Raising a lower bound with T1 and T2 operators, a few at a time: one C–H σ bond and one Li–C σ bond of methyllithium with its C–H5 bond stretched to 2.75 Å

Methyllithium (CH₃Li, SMILES [Li]C), with its C–H5 bond stretched from 1.09 to 2.75 Å. Bond lengths in Å: Li–C 1.92. We keep 4 electrons in 4 atom-centred combinations of RHF/cc-pVDZ orbitals, and freeze the other 8. They are 1 = p(C→H5), 2 = s(H5), 3 = sp(Li→C), 4 = sp(C→Li).

Let a_p and b_p remove an up and a down electron from orbital p, and E_pq = a_p†a_q + b_p†b_q. Then H = Σ h_pq E_pq + ½ Σ (pq|rs) (E_pq E_rs − δ_qr E_ps) is defined by these rounded integrals, with h_pq = h_qp and (pq|rs) = (qp|rs) = (rs|pq). Any others are set to zero. That can drop small repulsion integrals. With that and the rounding, this H is only a model of the active space. Energies are in millihartree.
h11 = −1358, h22 = −1008, h33 = −757, h44 = −1513, h12 = −10, h13 = −25, h14 = −51, h23 = −35, h24 = −11, h34 = −207
(11|11) = 588, (11|22) = 221, (11|33) = 246, (11|44) = 525, (22|22) = 541, (22|33) = 175, (22|44) = 193, (33|33) = 244, (33|44) = 273, (44|44) = 652
(12|12) = 6, (13|13) = 8, (14|14) = 58, (23|23) = 5, (24|24) = 2, (34|34) = 12
(11|12) = −25, (11|14) = 31, (11|23) = −2, (11|24) = 10, (11|34) = 19, (22|12) = −17, (22|13) = 21, (22|14) = 12, (22|23) = −5, (22|24) = 11, (22|34) = 2, (33|13) = −2, (33|14) = 4, (33|23) = −4, (33|34) = 23, (44|12) = −23, (44|13) = −9, (44|14) = 13, (44|23) = −8, (44|24) = 14, (44|34) = 32
(12|23) = 2, (12|24) = −2, (13|14) = 8, (13|23) = 4, (13|34) = −2, (14|23) = 4, (14|24) = −4, (14|34) = −4, (23|34) = −2

E₀ is the lowest energy of this finite-basis H for 4 electrons with total spin 0. ⟨H⟩ is linear in the moments γ_pq = ⟨E_pq⟩ and Γ(pq|rs) = ⟨E_pq E_rs⟩ − δ_qr γ_ps, the spin-free one- and two-electron reduced density matrices (RDMs). As H is real, we can take the state to be real, with γ_pq = γ_qp and Γ(pq|rs) = Γ(rs|pq) = Γ(qp|sr). Minimizing ⟨H⟩ over all values of the moments that meet a chosen set of necessary conditions is a semidefinite program, and gives a lower bound (the variational 2-RDM method, or bootstrap).

Our operators are the excitations E_pq, the triplet excitations M_pq = √6 b_p†a_q, the singlet pairs S_pq = b_q a_p + b_p a_q, the triplet pairs T_pq = √6 a_q a_p, the hole pairs S† and T†, and c_p = √2 a_p and c†. The square roots only clear fractions. Averaging a state over all directions of its spin leaves γ and Γ unchanged, so we always do so, for trial states too. Then γ and Γ determine the averages of our operators' products, through ⟨a_p†a_q⟩ = γ_pq/2, ⟨a_p†b_r†b_s a_q⟩ = [2Γ(pq|rs) + Γ(ps|rq)]/6 and ⟨a_p†a_r†a_s a_q⟩ = [Γ(pq|rs) − Γ(ps|rq)]/6, and the same with a and b exchanged.

The N-representability conditions that we impose are:
- Sum rules, two for the number of electrons and one for the total spin: Σ γ_pp = 4, Σ_r Γ(pq|rr) = 3γ_pq and Σ_r Γ(pr|rq) = 0.
- The square O†O has ⟨O†O⟩ ≥ 0 for every real combination O of the operators in a chosen basis, so that their moment matrix ⟨A†B⟩ is positive semidefinite. It has a block for each type of operator, and the constant 1 counts as type E. Complete blocks give the P (S, T), Q (S†, T†) and G (E, M) conditions.

For a cubic operator O, the three-body terms cancel in the anticommutator {O†, O} = O†O + OO†, which we take as its square. So ⟨{O†, O}⟩ ≥ 0 is one more condition on the same moments (Erdahl). Cubic operators in the basis get blocks of their own, with entries ⟨{A†, B}⟩. The blocks Ec and Ma hold the products E_pq c_r (spin 1/2) and M_pq a_r (spin 3/2), and if complete they give the T2 condition. Sc and Ta hold S_pq c_r (spin 1/2) and T_pq a_r (spin 3/2), and give T1. Not all are independent, as S_pq c_r + S_qr c_p + S_rp c_q = 0. As in the T2′ condition, block Ec can also take linear operators L′ and L″, through ⟨(O + L′)†(O + L′) + (O + L″)(O + L″)†⟩ ≥ 0.

This H is small enough to diagonalize, so we do that first. To make a trial state, we take the main kets of the exact lowest state, and optimize and round their amplitudes. This trial state, which we don't normalize, gives an upper bound. In its kets, pq creates the singlet pair a_p†b_q† + a_q†b_p†, and pp creates a_p†b_p†.
ψ = 200|12 44⟩ + 177|22 44⟩ + 123|12 34⟩ + 69|22 34⟩ + 46|23 44⟩ + 45|11 44⟩ + 45|12 33⟩ + 29|11 34⟩ + 26|13 44⟩ − 19|11 22⟩ + 19|22 33⟩ − 16|24 33⟩ + 12|14 23⟩ − 12|14 33⟩ + 11|11 33⟩ − 9|11 23⟩ + 6|33 44⟩ + 5|14 22⟩ − 4|11 24⟩ + 3|13 22⟩
Its energy is U ≈ −3408.600. The orbitals hold 0.78, 1.19, 0.43 and 1.60 electrons. By the gap we mean U minus the lower bound, and by a gain or loss a rise or fall of the lower bound. We also use E₀ to judge our progress and decide when to stop.

We start with every linear and quadratic operator in the basis. The bound is then −3410.937.

At each step we look for single operators or small groups that would rule out the current minimizer, and shortlist them, mainly by cheap estimates that use ψ. We try each candidate by solving again, and keep the one that raises the bound most per operator. Those that we show or work through are picked afterwards: the winner, and a sample that favours large gains and violations. Choices are made before rounding, and ties or very near ties are broken arbitrarily. Gains, losses and computed bounds follow from the rounded gaps, so a very small gain or loss shows as zero. Moments, matrix entries, weights and other diagnostics are each rounded from unrounded values, so they can disagree in the last digits, or show as zero when small. Numbers are computed in floating point unless they are called proved. Proved bounds are rounded outwards, and the windows between them come from the printed numbers. By the minimizer we mean the optimal moments, taken near their analytic centre if they aren't unique.

The dual solution is a certificate: it writes ⟨H⟩ as the bound plus nonnegative terms, such as weighted squares. A term's slack is its value in ψ, so the slacks add up to the gap and show where the bound, or ψ, falls short. In a tight certificate, an operator's square can therefore have a large weight only if the operator nearly annihilates ψ. A certificate's split into squares isn't unique, so squares that we quote in different places can come from different splits. If a square averages to −v at the minimizer, forcing it up to zero should raise the bound by about kv²/2, where k is its stiffness. A new operator often gains more than that, since it allows other squares too. One extra solve gives the stiffness of every square: 1/k = gᵀ(∇²Φ)⁻¹g, where g is the gradient of that average with respect to the independent moments, and Φ = −μ Σ log det is the interior-point solver's barrier, summed over the blocks and scalar inequalities, at the central path's point with μ = gap/200.

Step 1. The gap is 2.337. We try 15 candidates, and show 9.
Slack in each block or other part of the certificate, leaving out any that rounds to zero: E 1.13, M 0.63, S 0.20, S† 0.34, T 0.02, T† 0.02.
Terms with most slack, taking at most one from each block: the square of E44 + E11 + 0.42 E33 − 2.44 + … with weight 162 has 0.6; the square of M42 − 0.91 M21 + 0.6 M13 + 0.51 M32 + … with weight 17 has 0.43.
(a) The minimizer has γ11 = 0.789 (0.783 in ψ). For A = S11c4, B = S11c3 and C = S12c4,
⟨{A†, A}⟩ = 8 − 8γ11 − 4γ44 + 4Γ(11|11) + 4Γ(11|44) = 0.319
⟨{A†, B}⟩ = −4γ34 + 4Γ(11|34) = −0.530, ⟨{B†, B}⟩ = 8 − 8γ11 − 4γ33 + 4Γ(11|11) + 4Γ(11|33) = 1.62
⟨{A†, C}⟩ = −4γ12 + 4Γ(11|12) + 2Γ(12|44) = 0.156, ⟨{B†, C}⟩ = 2Γ(12|34) = 1.31, ⟨{C†, C}⟩ = 4 − 2γ11 − 2γ22 − 2γ44 + 2Γ(11|22) + Γ(11|44) + 2Γ(12|21) + Γ(22|44) = 2.94
So O = A + 0.6B − 0.3C has ⟨{O†, O}⟩ = −0.034, against 0.011 in ψ.
Adding S11c3, S11c4 and S12c4 would give the enlarged matrix the lowest eigenvalue −0.027, whose eigenvector's square has stiffness 690, which suggests a gain of 0.25. They gain 0.261, though none of them helps alone.
(b) The minimizer has γ22 = 1.183 (1.189 in ψ) and Γ(12|33) = 0.271 (0.285 in ψ; coefficient 0 in ⟨H⟩). For A = M21a3, B = M21a4, C = M22a4 and D = M11a3,
⟨{A†, A}⟩ = 3γ22 − 2Γ(11|22) + Γ(11|33) − Γ(12|21) − Γ(13|31) − 2Γ(22|33) − Γ(23|32) = 1.150
⟨{A†, B}⟩ = Γ(11|34) − Γ(13|41) − 2Γ(22|34) − Γ(23|42) = −0.368, ⟨{B†, B}⟩ = 3γ22 − 2Γ(11|22) + Γ(11|44) − Γ(12|21) − Γ(14|41) − 2Γ(22|44) − Γ(24|42) = 0.251
⟨{A†, C}⟩ = Γ(12|34) − Γ(14|32) = 0.958, ⟨{B†, C}⟩ = −3Γ(12|22) + Γ(12|44) − Γ(14|42) = 0.158, ⟨{C†, C}⟩ = 3γ22 − 3Γ(22|22) − Γ(22|44) − 2Γ(24|42) = 2.18
⟨{A†, D}⟩ = 3γ12 − 3Γ(11|12) − 2Γ(12|33) − Γ(13|32) = 1.262, ⟨{B†, D}⟩ = −2Γ(12|43) − Γ(13|42) = −0.690, ⟨{C†, D}⟩ = 0, ⟨{D†, D}⟩ = 3γ11 − 3Γ(11|11) − Γ(11|33) − 2Γ(13|31) = 2.12
So O = A + 0.7B − 0.5C − 0.4D has ⟨{O†, O}⟩ = −0.050, against 0.010 in ψ.
Adding M11a3, M21a3, M21a4 and M22a4 would give eigenvalue −0.028 and stiffness 1800, so we expect 0.71. They gain 0.730.
Gains from other candidates: M11a3, M12a3 and M12a4 → 0.308; M21a3, M21a4 and M22a4 → 0.163; S11c3, S11c4, S12c4 and S14c2 → 0.332; S11c3, S11c4 and S14c2 → 0.317; S12c3, S14c2, S22c3 and S22c4 → 0.665; S12c3, S14c2 and S22c4 → 0.199; S12c3, S22c3 and S22c4 → 0.050.
We keep M11a3, M21a3, M21a4 and M22a4.

Step 2. The gap is 1.607. We try 25 candidates, and show 7.
Terms with most slack: the square of E44 + 0.76 E11 − 0.47 E43 − 2.15 + … with weight 221 has 0.36; the square of S14† + 0.48 S13† − 0.39 S22† + 0.1 S44† + … with weight 39 has 0.16; the square of M21 − 0.78 M42 − 0.67 M13 − 0.44 M33 + … with weight 11 has 0.15.
The minimizer has Γ(34|43) = 0.321 (0.309 in ψ; coefficient 12 in ⟨H⟩, counting every term with this moment) and Γ(12|33) = 0.273 (0.285 in ψ; coefficient 0 in ⟨H⟩). For A = M23a4, B = M13a4, C = M22a4 and D = M41a3,
⟨{A†, A}⟩ = 3γ22 − 2Γ(22|33) − 2Γ(22|44) − Γ(23|32) − Γ(24|42) + Γ(33|44) − Γ(34|43) = 0.0294
⟨{A†, B}⟩ = 3γ12 − 2Γ(12|33) − 2Γ(12|44) − Γ(13|32) − Γ(14|42) = −0.035, ⟨{B†, B}⟩ = 3γ11 − 2Γ(11|33) − 2Γ(11|44) − Γ(13|31) − Γ(14|41) + Γ(33|44) − Γ(34|43) = 0.08
⟨{A†, C}⟩ = −3Γ(22|23) + Γ(23|44) − Γ(24|43) = 0.244, ⟨{B†, C}⟩ = −2Γ(12|23) − Γ(13|22) = −0.31, ⟨{C†, C}⟩ = 3γ22 − 3Γ(22|22) − Γ(22|44) − 2Γ(24|42) = 2.17
⟨{A†, D}⟩ = 3Γ(14|24) = 0.157, ⟨{B†, D}⟩ = 3Γ(14|14) = −0.15, ⟨{C†, D}⟩ = 0, ⟨{D†, D}⟩ = 3γ44 + Γ(11|33) − 2Γ(11|44) − Γ(13|31) − Γ(14|41) − 2Γ(33|44) − Γ(34|43) = 2.35
So O = A − 0.2B − 0.14C − 0.1D has ⟨{O†, O}⟩ = −0.010, against 0.012 in ψ.
Adding M13a4, M23a4 and M41a3 would give eigenvalue −0.018 and stiffness 2400, so we expect 0.39. They gain 0.364, and separately they gain 0.017, 0.002 and 0.001.
Gains from other candidates: M11a2 → 0.056; M12a3 → 0.009; M13a4 → 0.017; M23a4, M41a3 and M42a3 → 0.316; M31a4 → 0.075; M41a2 → 0.013.
We keep M13a4, M23a4 and M41a3.

Step 3. The gap is 1.243. We try 23 candidates, and show 9.
The minimizer has Γ(12|21) = 0.723 (0.718 in ψ; coefficient 6 in ⟨H⟩). For A = M21a4, B = M21a3, C = M22a4 and D = M31a4,
⟨{A†, A}⟩ = 3γ22 − 2Γ(11|22) + Γ(11|44) − Γ(12|21) − Γ(14|41) − 2Γ(22|44) − Γ(24|42) = 0.2608
⟨{A†, B}⟩ = Γ(11|34) − Γ(13|41) − 2Γ(22|34) − Γ(23|42) = −0.3554, ⟨{B†, B}⟩ = 3γ22 − 2Γ(11|22) + Γ(11|33) − Γ(12|21) − Γ(13|31) − 2Γ(22|33) − Γ(23|32) = 1.164
⟨{A†, C}⟩ = −3Γ(12|22) + Γ(12|44) − Γ(14|42) = 0.1603, ⟨{B†, C}⟩ = Γ(12|34) − Γ(14|32) = 0.946, ⟨{C†, C}⟩ = 3γ22 − 3Γ(22|22) − Γ(22|44) − 2Γ(24|42) = 2.172
⟨{A†, D}⟩ = 3γ23 − 2Γ(11|23) − Γ(12|31) − 2Γ(23|44) − Γ(24|43) = −0.142, ⟨{B†, D}⟩ = −3Γ(23|43) = −0.167, ⟨{C†, D}⟩ = −2Γ(12|23) − Γ(13|22) = −0.305, ⟨{D†, D}⟩ = 3γ33 − 2Γ(11|33) + Γ(11|44) − Γ(13|31) − Γ(14|41) − 2Γ(33|44) − Γ(34|43) = 1.38
So O = A + 0.6B − 0.31C + 0.1D has ⟨{O†, O}⟩ = −0.0049, against 0.0032 in ψ.
Adding M31a4 would give eigenvalue −0.0066 and stiffness 7300, so we expect 0.16. It gains 0.219.
Gains from other candidates: M11a4 → 0.115; M12a4 → 0.070; M21a2 → 0.060; M22a3 → 0.071; M31a3 → 0.192; M32a4 → 0.066; M41a4 → 0.204; M42a4 → 0.049.
We keep M31a4, which takes two electrons from p(C→H5) and sp(C→Li) and puts one into sp(Li→C). The new certificate has M31a4 in the square of M21a3 + 0.93 M21a4 − 0.62 M23a4 + 0.08 M31a4 + …, with weight 27, and its cross terms with M31a4 supply −8.0 of the coefficient −16 of Γ(23|44) in ⟨H⟩.

Step 4. The gap is 1.024. We try 22 candidates, and show 10.
Slack by part: E 0.54, M 0.12, S 0.05, S† 0.09, T 0.02, T† 0.02, Ma 0.18.
Terms with most slack: the square of E44 + 0.89 E11 − 0.61 E43 − 2.11 + … with weight 179 has 0.28; the square of M23a4 + 0.73 M21a3 + 0.64 M21a4 − 0.55 M22a4 + … with weight 23 has 0.13; the square of M22 + 0.82 M11 − 0.78 M21 + 0.69 M13 + … with weight 11 has 0.10.
The minimizer has Γ(12|21) = 0.7216 (0.7181 in ψ; coefficient 6 in ⟨H⟩) and Γ(11|33) = 0.372 (0.363 in ψ). For A = M11a3, B = M22a3, C = M21a4 and D = M31a4,
⟨{A†, A}⟩ = 3γ11 − 3Γ(11|11) − Γ(11|33) − 2Γ(13|31) = 2.0897
⟨{A†, B}⟩ = −Γ(11|22) − 2Γ(12|21) = −2.1817, ⟨{B†, B}⟩ = 3γ22 − 3Γ(22|22) − Γ(22|33) − 2Γ(23|32) = 2.2910
⟨{A†, C}⟩ = −2Γ(12|43) − Γ(13|42) = −0.6863, ⟨{B†, C}⟩ = Γ(12|43) − Γ(13|42) = 0.7242, ⟨{C†, C}⟩ = 3γ22 − 2Γ(11|22) + Γ(11|44) − Γ(12|21) − Γ(14|41) − 2Γ(22|44) − Γ(24|42) = 0.264
⟨{A†, D}⟩ = −3Γ(13|43) = −0.1252, ⟨{B†, D}⟩ = 0, ⟨{C†, D}⟩ = 3γ23 − 2Γ(11|23) − Γ(12|31) − 2Γ(23|44) − Γ(24|43) = −0.134, ⟨{D†, D}⟩ = 3γ33 − 2Γ(11|33) + Γ(11|44) − Γ(13|31) − Γ(14|41) − 2Γ(33|44) − Γ(34|43) = 1.38
So O = A + 0.83B + 0.4C + 0.13D has ⟨{O†, O}⟩ = −0.0027, against 0.0055 in ψ.
Adding M22a3 would give eigenvalue −0.0048 and stiffness 9000, so we expect 0.10. It gains 0.120.
Other candidates:
add | lowest eigenvector of the enlarged matrix | eigenvalue −v | eigenvector's square in ψ | k | kv²/2 | gain
M11a2 | 0.7 M11a2 − 0.7 M23a4 + 0.3 M13a4 + 0.1 M22a4 + … | −0.0032 | 0.0020 | 16000 | 0.082 | 0.122
M12a3 | 0.7 M23a4 − 0.6 M13a4 + 0.3 M12a3 + 0.1 M11a3 + … | −0.0020 | 0.00064 | 6000 | 0.012 | 0.031
M12a4 | 0.8 M23a4 − 0.5 M13a4 + 0.2 M12a4 + 0.2 M21a3 + … | −0.0032 | 0.0015 | 4800 | 0.025 | 0.064
M21a2 | 0.7 M21a2 + 0.6 M21a3 − 0.2 M23a4 + 0.2 M21a4 + … | −0.0019 | 0.0028 | 3500 | 0.006 | 0.011
M33a4 | 0.5 M23a4 + 0.5 M21a3 + 0.4 M21a4 − 0.3 M33a4 + … | −0.00089 | 0.0022 | 15000 | 0.006 | 0.016
M41a2 | 0.8 M23a4 − 0.5 M41a2 − 0.3 M21a4 − 0.2 M41a3 + … | −0.0038 | 0.00049 | 12000 | 0.087 | 0.140
M42a3 | 0.8 M23a4 + 0.4 M13a4 − 0.3 M21a4 − 0.2 M42a3 + … | −0.0050 | 0.00094 | 3500 | 0.044 | 0.095
M43a4 | 0.8 M43a4 + 0.3 M11a3 − 0.3 M21a3 + 0.3 M21a4 + … | −0.010 | 0.0036 | 2000 | 0.10 | 0.120
S11c3, S14c2, S22c4 | 0.8 S14c2 + 0.4 S22c4 + 0.3 S11c3 | −0.0048 | 0.0048 | 2500 | 0.029 | 0.026
We keep M41a2, which takes two electrons from p(C→H5) and s(H5) and puts one into sp(C→Li).

Step 5. The gap is 0.884. We try 22 candidates, and show 9.
(a) The minimizer has Γ(12|44) = 1.203 (1.195 in ψ; coefficient −46 in ⟨H⟩) and γ11 = 0.786 (0.783 in ψ). For A = S14c2, B = S22c4 and C = S11c3,
⟨{A†, A}⟩ = 4 − 2γ11 − 2γ22 − 2γ44 + Γ(11|22) + 2Γ(11|44) + 2Γ(14|41) + Γ(22|44) = 0.6446
⟨{A†, B}⟩ = 2γ12 − 2Γ(12|22) − 2Γ(12|44) − 2Γ(14|42) = −0.8271, ⟨{B†, B}⟩ = 8 − 8γ22 − 4γ44 + 4Γ(22|22) + 4Γ(22|44) = 1.553
⟨{A†, C}⟩ = 2Γ(14|32) = −0.590, ⟨{B†, C}⟩ = 0, ⟨{C†, C}⟩ = 8 − 8γ11 − 4γ33 + 4Γ(11|11) + 4Γ(11|33) = 1.636
So O = A + 0.5B + 0.36C has ⟨{O†, O}⟩ = −0.0070, against 0.0076 in ψ.
Adding S11c3, S14c2 and S22c4 would give eigenvalue −0.0065 and stiffness 3100, so we expect 0.065. They gain 0.055, though none of them helps alone.
(b) The minimizer has Γ(12|21) = 0.723 (0.718 in ψ; coefficient 6 in ⟨H⟩) and Γ(11|33) = 0.373 (0.363 in ψ). For A = M11a3, B = M22a3, C = M21a4 and D = M31a4,
⟨{A†, A}⟩ = 3γ11 − 3Γ(11|11) − Γ(11|33) − 2Γ(13|31) = 2.0956
⟨{A†, B}⟩ = −Γ(11|22) − 2Γ(12|21) = −2.1858, ⟨{B†, B}⟩ = 3γ22 − 3Γ(22|22) − Γ(22|33) − 2Γ(23|32) = 2.2946
⟨{A†, C}⟩ = −2Γ(12|43) − Γ(13|42) = −0.6884, ⟨{B†, C}⟩ = Γ(12|43) − Γ(13|42) = 0.7255, ⟨{C†, C}⟩ = 3γ22 − 2Γ(11|22) + Γ(11|44) − Γ(12|21) − Γ(14|41) − 2Γ(22|44) − Γ(24|42) = 0.263
⟨{A†, D}⟩ = −3Γ(13|43) = −0.1294, ⟨{B†, D}⟩ = 0, ⟨{C†, D}⟩ = 3γ23 − 2Γ(11|23) − Γ(12|31) − 2Γ(23|44) − Γ(24|43) = −0.132, ⟨{D†, D}⟩ = 3γ33 − 2Γ(11|33) + Γ(11|44) − Γ(13|31) − Γ(14|41) − 2Γ(33|44) − Γ(34|43) = 1.38
So O = A + 0.8B + 0.44C + 0.13D has ⟨{O†, O}⟩ = −0.0027, against 0.0061 in ψ.
Adding M22a3 would give eigenvalue −0.0061 and stiffness 7400, so we expect 0.14. It gains 0.152.
Gains from other candidates: M11a4 → 0.013; M12a3 → 0.058; M31a2 → 0.053; M32a3 → 0.042; M32a4 → 0.059; M42a3 → 0.023; M43a4 → 0.152.
We keep M22a3, which takes two electrons from s(H5) and sp(Li→C) and puts one into s(H5). To see why M11a3 and M22a3 go together, note that (M11a3)†|12 44⟩ = −(M22a3)†|12 44⟩. So this ket of ψ is annihilated by the adjoint of M11a3 + M22a3. Its square averages to 0.023 in ψ, against 2.1 for M11a3 alone. The new certificate has M22a3 in the square of M11a3 + 0.79 M22a3 + 0.47 M21a4 + 0.26 M41a2 + …, with weight 37.

Step 6. The gap is 0.732. We try 20 candidates, and show 9.
Slack by part: E 0.30, M 0.15, S 0.07, S† 0.05, T 0.01, T† 0.01, Ma 0.14.
add | eigenvector | −v | in ψ | k | kv²/2 | gain
M12a3 | 0.5 M21a3 + 0.4 M12a3 − 0.4 M13a4 + 0.4 M21a4 + … | −0.0030 | 0.0012 | 9800 | 0.044 | 0.073
M12a4 | 0.4 M41a2 + 0.4 M21a4 − 0.4 M13a4 + 0.3 M12a4 + … | −0.0039 | 0.00061 | 12000 | 0.091 | 0.145
M12a4, M21a2, M32a4 | 0.6 M12a4 + 0.5 M21a2 + 0.4 M23a4 + 0.3 M21a4 + … | −0.0083 | 0.0017 | 3000 | 0.10 | 0.313
M12a4, M32a4 | 0.6 M12a4 + 0.4 M23a4 + 0.4 M21a4 + 0.4 M41a2 + … | −0.0066 | 0.0027 | 3000 | 0.065 | 0.237
M12a4, M32a4, M33a4 | 0.6 M12a4 − 0.5 M33a4 + 0.5 M23a4 + 0.3 M41a2 + … | −0.0091 | 0.00094 | 3100 | 0.13 | 0.312
M32a3 | 0.5 M11a3 − 0.5 M21a3 − 0.4 M41a2 + 0.08 M32a3 + … | −0.0017 | 0.0014 | 23000 | 0.033 | 0.059
M32a4 | 0.6 M11a3 + 0.5 M22a3 + 0.3 M13a4 + 0.07 M32a4 + … | −0.0028 | 0.0010 | 36000 | 0.14 | 0.143
M41a4 | 0.7 M13a4 + 0.3 M22a3 + 0.3 M11a3 + 0.3 M41a4 + … | −0.0021 | 0.00090 | 8500 | 0.019 | 0.044
M42a3 | 0.7 M13a4 + 0.4 M23a4 + 0.4 M22a3 − 0.2 M42a3 + … | −0.0048 | 0.00023 | 7900 | 0.091 | 0.100
We keep M12a4, which takes two electrons from s(H5) and sp(C→Li) and puts one into p(C→H5).

Step 7. The gap is 0.587. We try 17 candidates, and show 10.
Terms with most slack: the square of E44 + 0.8 E11 − 0.71 E43 − 1.91 + … with weight 164 has 0.15; the square of M13 − 0.89 M43 − 0.62 M41 + 0.62 M11 + … with weight 4.4 has 0.07; the square of M11a3 + 0.6 M22a3 − 0.59 M21a3 + 0.32 M23a4 + … with weight 43 has 0.07.
add | eigenvector | −v | in ψ | k | kv²/2 | gain
M11a4 | 0.5 M11a3 − 0.4 M11a4 − 0.4 M21a3 + 0.4 M41a2 + … | −0.0019 | 0.00092 | 13000 | 0.023 | 0.048
M31a2 | 0.6 M31a2 − 0.5 M13a4 + 0.3 M41a2 + 0.3 M11a3 + … | −0.0036 | 0.0019 | 3900 | 0.025 | 0.041
M31a2, M32a4 | 0.5 M12a4 − 0.5 M31a2 + 0.4 M23a4 + 0.4 M22a4 + … | −0.0086 | 0.0014 | 2700 | 0.10 | 0.151
M31a3 | 0.6 M23a4 + 0.6 M13a4 − 0.4 M31a3 + 0.3 M31a4 + … | −0.0030 | 0.0018 | 2400 | 0.011 | 0.016
M32a3 | 0.6 M23a4 − 0.5 M13a4 + 0.4 M11a3 + 0.09 M32a3 + … | −0.00077 | 0.00034 | 54000 | 0.016 | 0.031
M32a4 | 0.5 M23a4 + 0.5 M12a4 + 0.4 M22a3 + 0.1 M32a4 + … | −0.0045 | 0.0038 | 4100 | 0.042 | 0.092
M32a4, M33a4 | 0.6 M33a4 − 0.5 M23a4 − 0.4 M12a4 − 0.3 M13a4 + … | −0.0086 | 0.00065 | 2700 | 0.10 | 0.167
M41a4 | 0.5 M13a4 + 0.5 M23a4 + 0.3 M41a4 + 0.3 M31a4 + … | −0.0030 | 0.0016 | 2300 | 0.010 | 0.031
M42a3 | 0.6 M23a4 + 0.5 M13a4 + 0.5 M41a2 − 0.2 M42a3 + … | −0.0061 | 0.00070 | 3900 | 0.073 | 0.090
M42a4 | 0.6 M23a4 − 0.5 M13a4 + 0.4 M11a3 − 0.1 M42a4 + … | −0.00086 | 0.00024 | 48000 | 0.018 | 0.035
We keep M32a4, which takes two electrons from s(H5) and sp(C→Li) and puts one into sp(Li→C). The new certificate has M32a4 in the square of M11a3 + 0.78 M22a3 − 0.38 M21a3 + 0.17 M22a4 + 0.08 M32a4 + …, with weight 49, and its cross terms with M32a4 supply −2.6 of the coefficient −16 of Γ(23|44) in ⟨H⟩.

Step 8. The gap is 0.495. We try 14 candidates, and show 8.
Slack by part: E 0.180, M 0.096, S 0.062, S† 0.074, T 0.003, T† 0.003, Ma 0.077.
add | eigenvector | −v | in ψ | k | kv²/2 | gain
M11a2 | 0.6 M11a2 − 0.4 M13a4 − 0.4 M12a4 − 0.3 M22a4 + … | −0.0020 | 0.0029 | 7300 | 0.015 | 0.019
M11a4 | 0.6 M22a4 + 0.4 M11a4 + 0.4 M23a4 + 0.4 M12a4 + … | −0.0040 | 0.00064 | 9000 | 0.072 | 0.075
M12a3 | 0.5 M13a4 − 0.5 M12a3 + 0.5 M12a4 + 0.2 M22a3 + … | −0.0053 | 0.00066 | 5000 | 0.070 | 0.057
M21a2 | 0.8 M21a2 − 0.3 M21a4 + 0.3 M22a4 + 0.3 M12a4 + … | −0.0047 | 0.00056 | 6000 | 0.066 | 0.076
M21a2, M41a4, M42a3 | 0.5 M21a2 − 0.4 M41a3 − 0.4 M41a4 − 0.3 M31a4 + … | −0.0080 | 0.00032 | 2200 | 0.070 | 0.115
M31a2 | 0.5 M12a4 − 0.5 M31a2 + 0.5 M13a4 + 0.4 M22a4 + … | −0.0051 | 0.0017 | 4500 | 0.059 | 0.059
M33a4 | 0.6 M33a4 − 0.4 M12a4 − 0.4 M13a4 − 0.4 M23a4 + … | −0.0066 | 0.00045 | 3500 | 0.076 | 0.075
M42a3 | 0.7 M13a4 + 0.4 M41a2 + 0.3 M23a4 − 0.2 M42a3 + … | −0.0037 | 0.00076 | 7000 | 0.048 | 0.053
We keep M21a2, which takes two electrons from p(C→H5) and s(H5) and puts one into s(H5).

Step 9. The gap is 0.419. We try 10 candidates.
As a check, we then solve for each operator not yet in block Ma, with these gains: M11a2 → 0.004; M11a4 → 0.024; M12a3 → 0.031; M31a2 → 0.041; M31a3 → 0.013; M32a3 → 0.008; M33a4 → 0.024; M41a4 → 0.013; M42a3 → 0.030; M42a4 → 0.007; M43a4 → 0.000.
The best of these is also the best of our candidates. We keep M31a2, which takes two electrons from p(C→H5) and s(H5) and puts one into sp(Li→C).

Step 10. The gap is 0.378. We try 14 candidates, and show 8.
add | eigenvector | −v | in ψ | k | kv²/2 | gain
M11a4 | 0.6 M22a4 + 0.5 M11a4 + 0.4 M12a4 + 0.4 M23a4 + … | −0.0015 | 0.00013 | 11000 | 0.012 | 0.025
M12a3 | 0.6 M12a3 − 0.4 M12a4 − 0.3 M21a2 − 0.3 M13a4 + … | −0.0011 | 0.00026 | 7900 | 0.005 | 0.012
M12a3, M32a3, M42a3 | 0.4 M42a3 + 0.4 M32a4 − 0.4 M32a3 − 0.3 M12a3 + … | −0.0046 | 0.00038 | 4300 | 0.045 | 0.091
M32a3, M42a3 | 0.5 M42a3 + 0.4 M32a4 − 0.4 M32a3 − 0.3 M23a4 + … | −0.0038 | 0.00062 | 4500 | 0.032 | 0.049
M33a4 | 0.7 M33a4 − 0.4 M12a4 − 0.3 M23a4 − 0.2 M22a4 + … | −0.0025 | 0.00018 | 3900 | 0.012 | 0.025
M41a4, M42a3 | 0.5 M41a2 − 0.4 M41a4 − 0.4 M41a3 + 0.3 M23a4 + … | −0.0038 | 0.00053 | 2500 | 0.018 | 0.036
M42a3 | 0.6 M41a2 + 0.5 M23a4 + 0.4 M13a4 − 0.2 M42a3 + … | −0.00092 | 0.00028 | 18000 | 0.008 | 0.012
M42a4 | 0.6 M11a3 − 0.4 M12a4 + 0.4 M31a2 − 0.08 M42a4 + … | −0.00013 | 0.00047 | 59000 | <0.001 | 0.002
We keep M12a3, M32a3 and M42a3.

Step 11. The gap is 0.287. We try 7 candidates, and show 6.
add | eigenvector | −v | in ψ | k | kv²/2 | gain
M11a2 | 0.8 M11a2 + 0.3 M21a2 − 0.2 M41a2 + 0.2 M11a3 + … | −0.00076 | 0.000087 | 25000 | 0.007 | 0.022
M11a4 | 0.6 M22a4 + 0.5 M11a4 + 0.4 M23a4 + 0.3 M12a4 + … | −0.00093 | 0.000074 | 33000 | 0.014 | 0.026
M31a3 | 0.5 M31a2 − 0.5 M41a2 − 0.4 M23a4 − 0.3 M31a3 + … | −0.00046 | 0.00016 | 28000 | 0.003 | 0.007
M33a4 | 0.7 M33a4 − 0.4 M12a4 − 0.3 M23a4 − 0.2 M22a4 + … | −0.0016 | 0.00013 | 9800 | 0.013 | 0.026
M41a4 | 0.5 M41a2 − 0.4 M31a2 + 0.4 M23a4 − 0.3 M41a4 + … | −0.00042 | 0.00013 | 42000 | 0.004 | 0.007
M42a4 | 0.6 M32a3 + 0.6 M42a4 + 0.3 M21a2 − 0.2 M41a2 + … | −0.00044 | 0.000056 | 100000 | 0.010 | 0.022
We keep M11a4, which takes two electrons from p(C→H5) and sp(C→Li) and puts one into p(C→H5). Note that M22a4|12 44⟩ = −M11a4|12 44⟩. So this ket of ψ is annihilated by M22a4 + M11a4. Its square averages to 0.10 in ψ, against 2.2 for M22a4 alone. The new certificate has M11a4 in the square of M11a4 + 0.95 M22a4 + 0.67 M23a4 + 0.44 M21a4 + 0.3 M12a4 + …, with weight 28, and its cross terms with M11a4 supply −32 of the coefficient −46 of Γ(12|44) in ⟨H⟩.

Step 12. The gap is 0.261. We try 4 candidates.
Slack by part: E 0.059, M 0.050, S 0.097, S† 0.031, T 0.001, T† 0.001, Ma 0.022.
add | eigenvector | −v | in ψ | k | kv²/2 | gain
M11a2 | 0.8 M11a2 − 0.3 M32a4 − 0.3 M42a3 + 0.3 M32a3 + … | −0.00038 | 0.000030 | 31000 | 0.002 | 0.006
M31a3 | 0.6 M23a4 + 0.3 M41a2 + 0.3 M21a2 + 0.3 M31a3 + … | −0.00026 | 0.000018 | 40000 | 0.001 | 0.003
M41a4 | 0.5 M23a4 − 0.3 M41a4 − 0.3 M41a3 + 0.3 M21a3 + … | −0.00030 | 0.000021 | 29000 | 0.001 | 0.003
M42a4 | 0.7 M32a3 + 0.5 M42a4 − 0.2 M31a2 − 0.2 M32a4 + … | −0.00020 | 0.000021 | 110000 | 0.002 | 0.006
We keep M11a2, which takes two electrons from p(C→H5) and s(H5) and puts one into p(C→H5).

At step 12 we also tried adding many operators at once and pruning them, but got no better small group. With 19 operators added, the bound is −3408.855 and the gap is 0.255. We stop here, after trying one more step and undoing it, because its best candidate, M31a3, would gain only 0.001. Adding many operators at once and pruning them gives no better small group.

To judge what completing one block would gain, we can add up kv²/2 over the negative eigenvectors that it would have at the last minimizer:
block | lowest eigenvalue | Σ kv²/2 | gain
Ec | −0.011 | 0.53 | 0.247
Ma | −0.000089 | <0.001 | 0.001
Sc | −0.00011 | 0.001 | 0.001
Ta | 0 | 0 | 0.000
Completing every cubic block would leave a gap of 0.008.

Call an orbital full if it holds over 1.5 electrons in ψ, empty if under 0.5, and otherwise half-full. This is what the bound loses when a whole class of operators is taken out of the basis, leaving aside the constant and any linear operators:
block | takes electrons from | puts them into | operators | loss
Ma | half-full, half-full | half-full | 2 | 0.011
Ma | empty, half-full | half-full | 4 | 1.154
Ma | full, half-full | half-full | 4 | 1.140
Ma | empty, full | half-full | 2 | 0.041
Ma | half-full, half-full | empty | 1 | 0.052
Ma | full, half-full | empty | 2 | 0.113
Ma | empty, half-full | empty | 1 | 0.026
Ma | half-full, half-full | full | 1 | 0.044
Ma | empty, half-full | full | 2 | 0.103

The sum-of-squares certificate for the conditions that we chose, rounded to rational numbers and verified in exact arithmetic, proves E₀ ≥ −3408.856. These are some of its main squares:
weight | operator | slack
98 | E44 − 0.91 E43 + 0.79 E11 − 1.67 + … | 0.051
35 | M11a3 + 0.66 M22a3 − 0.58 M31a2 + 0.5 M11a2 + … | 0.003
32 | M21a4 + 0.65 M41a2 + 0.64 M21a3 − 0.57 M23a4 + … | 0.010
27 | M22a4 + 0.68 M23a4 + 0.66 M11a4 + 0.5 M12a4 + … | 0.007
11 | M31a2 + 0.62 M11a2 + 0.51 M21a3 − 0.5 M12a4 + … | 0.003
5.9 | M12a3 − 0.82 M12a4 + 0.69 M41a2 − 0.69 M32a4 + … | 0.001
The operator E44 − 2 E43 takes an electron from the antibonding combination of sp(C→Li) and sp(Li→C), φ4 − 2φ3 (where φ_p is orbital p), which holds only 0.05 electrons. So its square averages to only 0.16 in ψ, against 2.8 for E44 alone.
Note that (M21a4)†|22 34⟩ = −(M21a3)†|22 44⟩. These kets have amplitudes 69 and 177 in ψ, so they cancel in the adjoint of M21a4 + 0.39 M21a3. Its square averages to 0.17 in ψ, against 0.27 for M21a4 alone.

With the trial state, we have proved −3408.856 ≤ E₀ ≤ −3408.599, a window of 0.257. Our earlier diagonalization gave E₀ ≈ −3408.608, so the lower bound is off by 0.248 and the upper by 0.009.